Moment hierarchy for the spin-1/2 Heisenberg model on a bond-depleted triangular lattice, J = (0.8, 1, −1)

Spins 1/2 sit on an infinite triangular lattice with 4/9 of its bonds removed. Its 2D cell has three sites (A, B1, B2), and B1(1,0) is B1 shifted by (1,0) cells. Each cell's five bonds form three symmetry classes:
class 1, J₁ = 0.8: A–B1, A–B2 (making three-site paths)
class 2, J₂ = 1: A–B1(1,0), A–B2(0,−1) (making three-site paths)
class 3, J₃ = −1: B1–B2 (making dimers)
H = Σ J Sᵢ·Sⱼ counts each bond once, with ħ = 1. Bound the ground-state energy per site, e.

Bounds and proved ranges are rounded outwards (lower ends down, upper ends up), and a tiny safety margin can shift even round values. Gaps and percentages come from the printed numbers.

Let c₁, c₂, c₃ be the means of ⟨S·S⟩ over each class. Then e = (8/15)c₁ + (2/3)c₂ − (1/3)c₃. Squares give a first bound. Their four-spin terms cancel by S×S = iS, and an unbonded pair is given its extreme S·S.
Let S be A's spin, and L₁ the sum over B1, B2 and L₂ the sum over B1(1,0), B2(0,−1). For U = −2.66 S − 0.38 L₁ − 0.5 L₂ + iS×(0.76 L₁ + L₂) and V = 1.33 + S·(0.76 L₁ + L₂),
  0 ≤ U†·U + V² = 7.0756 + 6.9312 S·L₁ + 8.64 S·L₂ + 0.5776 L₁² + 1.52 L₁·L₂ + L₂².
On average S·L₁ = 2c₁, S·L₂ = 2c₂, L₁² = 1.5 + 2c₃, L₁·L₂ ≤ 1 and L₂² ≤ 2, so 13.8624 c₁ + 17.28 c₂ + 1.1552 c₃ ≥ −11.462.
Multiplying by 0.03847 gives e ≥ −0.44095 + R, with the remainder R = 0.00005 c₁ + 0.00191 c₂ − 0.37778 c₃ (rounded away from zero). Since c₁ ≥ −3/4, c₂ ≥ −3/4 and c₃ ≤ 1/4, R ≥ −0.09592. So e ≥ −0.5369.

Any state bounds e from above. These repeat a unit along the given cell vectors, perhaps with commuting or disjoint gates on top, so that interval arithmetic can evaluate them on the infinite lattice.
optimized unit | repeated by | e ≤
three unentangled spins | (1,0) (0,1) | −0.3833
three spins with 5 commuting gates exp(−iθSᶻSᶻ), one a bond, in local axes | (1,0) (0,1) | −0.4895
one 12-site cluster | (2,0) (1,−2) | −0.4755
one 12-site cluster joined by three 4-site gates | (2,0) (1,−2) | −0.4992

The matrix ⟨P†Q⟩ over any list of operators is positive semidefinite in every state. A ground state averaged over symmetries keeps its energy, so entries can be equated under translations and 2 point operations, and many vanish or coincide by spin symmetries and time reversal. Optimizing over the remaining entries, or moments, is a semidefinite program, whose dual certificate is verified in interval arithmetic. Lists are centred on A and B1, with 1 included, and reach is the sum of an operator's sites' distances from the centre, in bonds. For example, with A, B1, B1(1,0) as sites 0 to 2, the matrix's real part, summed over components, includes
P \ Q | S₀ | S₁ | S₂ | iS₀×S₁ | iS₀×S₂
S₀ | 3/4 | c₁ | c₂ | −c₁ | −c₂
S₁ | c₁ | 3/4 | ⟨S₁·S₂⟩ | c₁ | 0
S₂ | c₂ | ⟨S₁·S₂⟩ | 3/4 | 0 | c₂
iS₀×S₁ | −c₁ | c₁ | 0 | 3/8 − (1/2)c₁ | (1/2)⟨S₁·S₂⟩
iS₀×S₂ | −c₂ | 0 | c₂ | (1/2)⟨S₁·S₂⟩ | 3/8 − (1/2)c₂

rung | operators added (how many at each centre) | moments | e ≥ | relative gap to −0.4992 | uncertified c₁, c₂, c₃ | seconds
1 | Sᵢ to reach 1 (5+4) | 8 | −1.1501 | 130% | −0.750, −0.750, 0.750 | <0.1
2 | Sᵢ to reach 4 (35+35) | 99 | −1.1501 | 130% | −0.750, −0.750, 0.750 | <0.1
3 | Sᵢ·Sⱼ on bonds to reach 4 (13+11) | 140 | −0.6375 | 28% | −0.407, −0.508, 0.245 | <0.1
4 | Sᵢ×Sⱼ on bonds to reach 6 (30+28) | 368 | −0.5349 | 7.2% | −0.360, −0.398, 0.231 | 0.2
5 | rank-2 SᵢSⱼ on bonds to reach 4 (13+11) | 368 | −0.5349 | 7.2% | −0.360, −0.398, 0.231 | 0.2
6 | products of spins two steps apart to reach 3 (39+33) | 841 | −0.5172 | 3.6% | −0.346, −0.385, 0.228 | 0.6
7 | three-spin products to reach 3 (48+36) | 1293 | −0.5094 | 2.0% | −0.343, −0.376, 0.227 | 1
8 | Sᵢ×Sⱼ on bonds to reach 9 (70+68); products of spins two steps apart to reach 6 (180+156); three-spin products to reach 4 (56+48) | 4398 | −0.5077 | 1.7% | −0.343, −0.375, 0.226 | 40
Rank 2 is the symmetric traceless part of the tensor product, and pairs two steps apart get all three products. Three-spin products live on connected triples, as Sᵢ(Sⱼ·Sₖ) and Sᵢ·(Sⱼ×Sₖ). The levels of a four-arm star require 2c₁ + 2c₂ ≥ −1.5, but rungs 1, 2, 3, 4 and 5 have −3.000, −3.000, −1.830, −1.516 and −1.516. Rung 6 has −1.462.

Starting from rung 7's −0.5094, each group of operators is either dropped or extended by one shell, and the extensions' gains were used to choose rung 8:
operators | e ≥ if dropped | next reach (how many) | moments | e ≥ if extended
Sᵢ | −0.5124 | 5 (55+52) | 1653 | −0.5093
Sᵢ·Sⱼ on bonds | −0.5094 | 5 (25+22) | 1427 | −0.5094
Sᵢ×Sⱼ on bonds | −0.5167 | 7 (46+43) | 1625 | −0.5088
rank-2 SᵢSⱼ on bonds | −0.5094 | 5 (25+22) | 1427 | −0.5094
products of spins two steps apart | −0.5107 | 4 (75+75) | 1910 | −0.5087
three-spin products | −0.5172 | 4 (56+48) | 1551 | −0.5093
Dropping three-spin products costs most, 0.0078 or 76% of that rung's gap. Adding Sᵢ·Sⱼ on bonds gained 0.5126 at first, but none of that is lost by dropping them now.

Rung 8 raises the −0.5369 worked out above to −0.5077, with a separate certificate that isn't printed. So −0.5077 ≤ e ≤ −0.4992, which is 0.1159 to 0.1244 below the unentangled state's −0.3833. Quantum Monte Carlo on 972 sites at temperature 1/40 gives an uncertified −0.5023 ± 0.0001, 64% of the way from the lower bound to the upper. Minimizing and maximizing a mean under rung 7 and e ≤ −0.4992 bounds it too.
symmetry-averaged mean | rung 8, uncertified | best trial state | proved range
c₁ | −0.343 | −0.339 | −0.415 to −0.257
c₂ | −0.375 | −0.368 | −0.438 to −0.297
c₃ | 0.226 | 0.220 | 0.190 to 0.247
S·S on A–A(1,0) (2 steps) | 0.170 | not run | 0.103 to 0.219
S·S on A–B1(0,−1) (2 steps) | −0.197 | not run | −0.274 to −0.115
S·S on A–B1(1,−1) (3 steps) | −0.173 | not run | −0.275 to −0.037
S·S on A–B1(0,1) (3 steps) | −0.169 | not run | not run
S·S on A–A(1,−1) (4 steps) | 0.138 | not run | not run

At other values of the spin S, rung 7 and a state with commuting gates, its repeating unit and angles chosen afresh for each row, give these bounds, beside the rung's uncertified means, all divided by S²:
S | e/S² ≥ | e/S² ≤ | relative gap | c₁ | c₂ | c₃ | S·S on A–A(1,0)
1 | −1.7759 | −1.7308 | 2.6% | −1.19 | −1.23 | 0.95 | 0.82
3/2 | −1.6916 | −1.6618 | 1.8% | −1.13 | −1.15 | 0.97 | 0.88
2 | −1.6506 | −1.6285 | 1.4% | −1.10 | −1.11 | 0.98 | 0.90
5/2 | −1.6264 | −1.6089 | 1.1% | −1.08 | −1.09 | 0.98 | 0.92
3 | −1.6105 | −1.5959 | 0.91% | −1.06 | −1.07 | 0.98 | 0.94